Is there a complete gap above band 4 of a simple cubic lattice with space group P4̄3m?

An atom in the infinite continuum has H = −∇² + V with

V = 0.6 (cos x + cos y + cos z) + 0.3 [cos(x + y) + cos(x − y) + cyclic] − 2 sin x sin y sin z.

Lengths are in units of a/2π and energies of (2πħ/a)²/2m, for a cube of side a. Reciprocal vectors G = (h, j, l) have integer entries, and |G|² = h² + j² + l². Bound Δ = min E₅(k) − max E₄(k), over the whole Brillouin zone of the primitive cell. “+ cyclic” adds the two images, under x → y → z → x, of all the terms before it in its sum.

Bounds are rounded outwards (lower ones down, upper ones up), and squared distances are rounded up. Percentages and bounds on Δ come from the printed numbers, unless marked “before rounding” or “by slope”.

Term by term V ≥ −(0.6×3 + 0.3×6 + 2×1) = −5.6, and subdividing the cell proves V ≥ v = −2.17. Treated as separate oscillators (uncertified), the wells give no gap above band 4, to the digits shown.

well at (in units of π) | per primitive cell | V | curvatures κ | quanta √(2κ) | lowest level
(0.56, 0.56, 0.56) | 4 | −2.17 | 1.46, 1.46, 2.98 | 1.71, 1.71, 2.44 | 0.76
(0, 1, 1) | 3 | −1.20 | 0.600, 0.600, 0.600 | 1.10, 1.10, 1.10 | 0.45

Symmetry and time reversal leave 1/48 of the zone, a tetrahedron with corners Γ = (0, 0, 0), X = (1/2, 0, 0), M = (1/2, 1/2, 0) and R = (1/2, 1/2, 1/2), where |k|² ≤ 3/4. Plane waves up to a cutoff give upper bounds. On the rest H(k) ≥ d(G) = (|G| − |k|max)² − 2.17. If every d exceeds 1, subtracting Σ V|G⟩⟨G|V/(d − 1) over them (Schur) gives a lower matrix, whose levels below 1 are lower bounds at every k. Where a coarse search puts the edges, the two matrices give:

G² up to | waves | least d | E₄ at X | E₅ at Γ
3 | 27 | (√4 − 0.866)² − 2.17 ≈ −0.9 | ≤ 0.5275, no lower bound | ≤ 0.5443, no lower bound
6 | 81 | (√8 − 0.866)² − 2.17 ≈ 1.7 | [0.3075, 0.4150] | [0.4603, 0.4810]
10 | 147 | (√11 − 0.866)² − 2.17 ≈ 3.8 | [0.3957, 0.3998] | [0.4764, 0.4783]
16 | 257 | (√17 − 0.866)² − 2.17 ≈ 8.4 | [0.39817, 0.39836] | [0.477691, 0.477770]
22 | 461 | (√24 − 0.866)² − 2.17 ≈ 14.1 | [0.3982584, 0.3982611] | [0.4777332, 0.4777339]

With 461 waves, the symmetry points and corners show that Δ ≤ 0.4778 − 0.3982 = 0.0796:

k | levels for V = 0 | lower bands, roughly | E₄ | E₅
Γ | 0, 1 (×6) | −0.458, 0.368, 0.368 | [0.3684, 0.3685] | [0.4777, 0.4778]
X | 1/4 (×2), 5/4 (×8) | −0.322, −0.107, 0.398 | [0.3982, 0.3983] | [0.5556, 0.5557]
M | 1/2 (×4), 3/2 (×8) | −0.155, −0.038, −0.038 | [0.3015, 0.3016] | [0.8959, 0.8960]
R | 3/4 (×8) | 0.022, 0.022, 0.022 | [0.0727, 0.0728] | [0.6157, 0.6158]

In between, use that H(k) − |k|² is affine in k. Cut the domain into eight cells and freeze the four lowest states of each centre. Their top Ritz value is at least E₄ and convex in k, so the corners prove E₄ ≤ 0.5213:

corners (worst 6 cells) | top Ritz value there
(1/4, 0, 0), X, (1/4, 1/4, 0), (1/4, 1/4, 1/4) | 0.4417, 0.5213, 0.4259, 0.3578
(1/4, 1/4, 1/4), X, (1/2, 1/4, 0), (1/2, 1/4, 1/4) | 0.3336, 0.5108, 0.4453, 0.2973
(1/4, 1/4, 1/4), (1/2, 1/4, 1/4), M, R | 0.3447, 0.2896, 0.5052, 0.2159
(1/4, 1/4, 0), X, (1/2, 1/4, 0), (3/8, 1/8, 1/8) | 0.4141, 0.4985, 0.3959, 0.3890
Γ, (1/4, 0, 0), (1/4, 1/4, 0), (1/4, 1/4, 1/4) | 0.4594, 0.4481, 0.4409, 0.3553
(1/4, 1/4, 0), (3/8, 1/8, 1/8), (1/2, 1/4, 0), (1/4, 1/4, 1/4) | 0.4214, 0.3670, 0.4452, 0.3227

For E₅, cut the domain afresh, and in each cell add to the lower matrix a large multiple of the projector on the centre's four lowest states. That has rank four, so the least eigenvalue μ is still at most E₅. For any point c, μ − |k − c|² is concave in k, so its least value at the corners bounds the whole cell. With rounded entries this gives E₅ ≥ 0.4428:

corners (worst 6 cells) | μ there | c | squared distance to c | least difference
Γ, (1/8, 0, 0), (1/8, 1/8, 0), (1/8, 1/8, 1/8) | 0.4428, 0.4614, 0.5499, 0.6385 | Γ | 0, 0.0157, 0.0313, 0.0469 | 0.4428
(1/8, 0, 0), (1/4, 0, 0), (1/8, 1/8, 0), (1/8, 1/8, 1/8) | 0.4626, 0.4842, 0.5529, 0.6324 | (1/8, 0, 0) | 0, 0.0157, 0.0157, 0.0313 | 0.4626
(1/8, 1/8, 1/8), (1/4, 0, 0), (1/4, 1/4, 0), (1/4, 1/4, 1/4) | 0.6556, 0.4658, 0.6290, 0.7600 | (1/4, 0, 0) | 0.0469, 0, 0.0625, 0.1250 | 0.4658
(1/4, 0, 0), X, (1/4, 1/4, 0), (1/4, 1/4, 1/4) | 0.4736, 0.5106, 0.6544, 0.7208 | (0.3, 0, 0) | 0.0025, 0.0400, 0.0650, 0.1275 | 0.4706
(1/8, 1/8, 0), (1/4, 0, 0), (1/4, 1/4, 0), (1/8, 1/8, 1/8) | 0.5583, 0.4728, 0.6685, 0.6201 | (1/4, 0, 0) | 0.0313, 0, 0.0625, 0.0469 | 0.4728
(1/4, 1/4, 1/4), (1/2, 1/4, 1/4), M, R | 0.7051, 0.6601, 0.7284, 0.4811 | R | 0.1875, 0.1250, 0.2500, 0 | 0.4784

Conversely, E₄ ≥ 0.3982584 at X and E₅ ≤ 0.4777339 at Γ, so Δ ≤ 0.0794755. The slack is the distance to that, as a share of its size. Now bisect the worst cell repeatedly, each half keeping its parent's bound if that is better. Here the corner values and distances aren't rounded. For comparison, the last column uses only that √(E + 2.17) has slope at most 1 in k, with at least as many cells.

cells | max E₄ ≤ | min E₅ ≥ | Δ ≥ | slack | time | Δ ≥, by slope
1 + 1 | 0.7217 | 0.2179 | −0.5038 | 734% | 0.8 s | −2.6703
8 + 8 | 0.5213 | 0.4428 | −0.0785 | 199% | 7.4 s | −1.2785
40 + 40 | 0.4312 | 0.4715 | 0.0403 | 49% | 35 s | −0.6511
200 + 200 | 0.4017 | 0.4777 | 0.0760 | 4.4% | 200 s | −0.2621
800 + 200 | 0.398268 | 0.477729 | 0.079461 | 0.018% | 280 s | −0.0845

So 0.079461 ≤ Δ ≤ 0.0794755, and the gap is complete. Before rounding, the cutoff's uncertainty in the two levels behind the upper bound makes up 24% of this interval. Discarding the cells whose bounds rule them out puts the maximum within 0.07 of X and the minimum within 0.0051 of Γ, up to symmetry, so the gap is indirect.

The same proof at other depths gives:

V scaled by | max E₄ | min E₅ | Δ
0.25 | [1.0818, 1.0824] | [0.7826, 0.7831] | [−0.2998, −0.2987]
0.5 | [0.8781, 0.8793] | [0.7680, 0.7682] | [−0.1113, −0.1099]
0.75 | [0.6483, 0.6507] | [0.6414, 0.6415] | [−0.0093, −0.0068]
1 | [0.3982584, 0.398268] | [0.477729, 0.4777339] | [0.079461, 0.0794755]

The gap opens between 0.75 and 1 times this depth.